Building a superpotential for a Coulomb potential with delayed screening, one function at a time

In the continuum in three dimensions, H = −½∇² + V(r) in atomic units, with V(r) = −(1/r + 0.02)e^(−0.02r). Bound the lowest level E with ℓ = 0 and with ℓ = 1 by factorizing H. Errors are relative to the binding energy.

Bounds are rounded outwards (lower ones down, upper ones up). Errors come from the printed numbers, unless stated otherwise.

For ℓ = 0 and any φ(r), let A = d/dr − 1/r + φ. On reduced radial functions H = ½A†A + L, where L = V + ½(φ′ + 2φ/r − φ²), so E ≥ inf L (Barta), as A†A ≥ 0. If the solution of Au = 0 has a finite norm and energy, it gives the upper bound ⟨L⟩. Maximizing inf L is a convex problem. Of 27 candidate terms, each step adds the one that does best and can be rounded and proved in interval arithmetic, with near ties going to the shorter formula. A few of the others, picked by rank, are compared with it, using unrounded and uncertified optima. The tables give each step's bounds, L at a few radii, and the time to round and prove the lower bound. Errors are measured from the middle of the node count's interval.

1. Alone, a constant leaves an error of 0.058%. Using 1/(5 + r) instead would make it 290 times as large, and using e^(−0.2r) instead would make it 340 times as large. With φ = 1, L = 1/r − 0.5 − e^(−0.02r)/r − 0.02e^(−0.02r) ≥ −0.5, tightest at r = 0 and ∞. Here u = r exp(−r).
2. Adding 1/(5 + r) removes 55% of the error. That gain would be 97% as large with e^(−0.2r), 29% with 1/r and under 1% with r e^(−r). With φ = 0.9998 + 0.002/(5 + r), L = 0.9998/r − 0.49980002 − e^(−0.02r)/r − 0.02e^(−0.02r) + 0.002/(r(5 + r)) − 0.0019996/(5 + r) − 0.001002/(5 + r)² ≥ −0.49984, tightest at r ≈ 0.85. Here u = r (5 + r)^(−0.002) exp(−0.9998r).
3. Adding r/(25 + r²) removes 92% of the error. That gain would be 98% as large with r e^(−0.04r²), 78% with e^(−0.5r) and under 1% with 1/r. With φ = 0.9993 + 0.00353/(5 + r) + 0.00763r/(25 + r²), φ′ = −0.00353/(5 + r)² − 0.00763(5 + r)(r − 5)/(25 + r²)² and L ≥ −0.499719, tightest at r ≈ 0.36 and 1.6.

A validated node count gives −0.499707906 < E < −0.499707905.
step | lower | error | upper | error | L(0.2) | L(0.66) | L(1.3) | L(2.4) | L(5) | time
1 | −0.5 | 0.058% | −0.499707852 | 0.000011% | −0.49996 | −0.49987 | −0.49974 | −0.49954 | −0.49906 | 5 ms
2 | −0.49984 | 0.026% | −0.499707871 | 6.9×10⁻⁶% | −0.49926 | −0.49982 | −0.49980 | −0.49959 | −0.49907 | 30 ms
3 | −0.499719 | 0.0022% | −0.4997079023 | 6.4×10⁻⁷% | −0.499714 | −0.499717 | −0.499718 | −0.499707 | −0.499415 | 60 ms

Refitting without one term multiplies the final unrounded error by 350 (a constant), 27 (1/(5 + r)) and 11 (r/(25 + r²)).

For ℓ = 1, L = V + ½(φ′ + 4φ/r − φ²).

1. Alone, a constant leaves an error of 0.74%. Using 1/(20 + r) instead would make it 12 times as large, and using e^(−0.05r) instead would make it 14 times as large. With φ = 0.5, L = 1/r − 0.125 − e^(−0.02r)/r − 0.02e^(−0.02r) ≥ −0.125, tightest at r = 0 and ∞. Here u = r² exp(−0.5r).
2. Adding 1/(20 + r) removes 75% of the error. That gain would be 99% as large with e^(−0.05r). With φ = 0.4986 + 0.07/(20 + r), L = 0.9972/r − 0.12430098 − e^(−0.02r)/r − 0.02e^(−0.02r) + 0.14/(r(20 + r)) − 0.034902/(20 + r) − 0.03745/(20 + r)² ≥ −0.12431, tightest at r ≈ 4.0 and ∞. Here u = r² (20 + r)^(−0.07) exp(−0.4986r).
3. Adding r/(400 + r²) removes 97% of the error. That gain would be 99% as large with r e^(−0.0025r²). With φ = 0.496 + 0.081/(20 + r) + 0.2085r/(400 + r²), L = 0.992/r − 0.123008 − e^(−0.02r)/r − 0.02e^(−0.02r) + 0.162/(r(20 + r)) − 0.040176/(20 + r) + 0.52125/(400 + r²) − 0.103416r/(400 + r²) − 0.0437805/(20 + r)² − 0.0168885r/((20 + r)(400 + r²)) − 0.230236125r²/(400 + r²)² ≥ −0.1240849, tightest at r ≈ 1.9 and 6.1.

A validated node count gives −0.124077658 < E < −0.124077657.
step | lower | error | upper | error | L(1) | L(2.8) | L(4.7) | L(7.2) | L(10) | time
1 | −0.125 | 0.74% | −0.1240759 | 0.0014% | −0.12480 | −0.12446 | −0.12412 | −0.12369 | −0.12325 | 7 ms
2 | −0.12431 | 0.19% | −0.12407718 | 0.00038% | −0.12198 | −0.12417 | −0.12428 | −0.12400 | −0.12357 | 30 ms
3 | −0.1240849 | 0.0058% | −0.1240776494 | 6.5×10⁻⁶% | −0.1240702 | −0.1240822 | −0.1240826 | −0.1240818 | −0.1240327 | 70 ms

At step 3 the dual optimum (uncertified), the lowest-energy distribution that these terms can't rule out, puts probabilities 0.243 and 0.757 at r ≈ 2.01 and 5.85. Its ⟨r⟩ ≈ 4.92 and ⟨V⟩ ≈ −0.249 compare with the true 4.98 and −0.250.

These factorizations alone put the excitation energy between 0.375623 and 0.375642.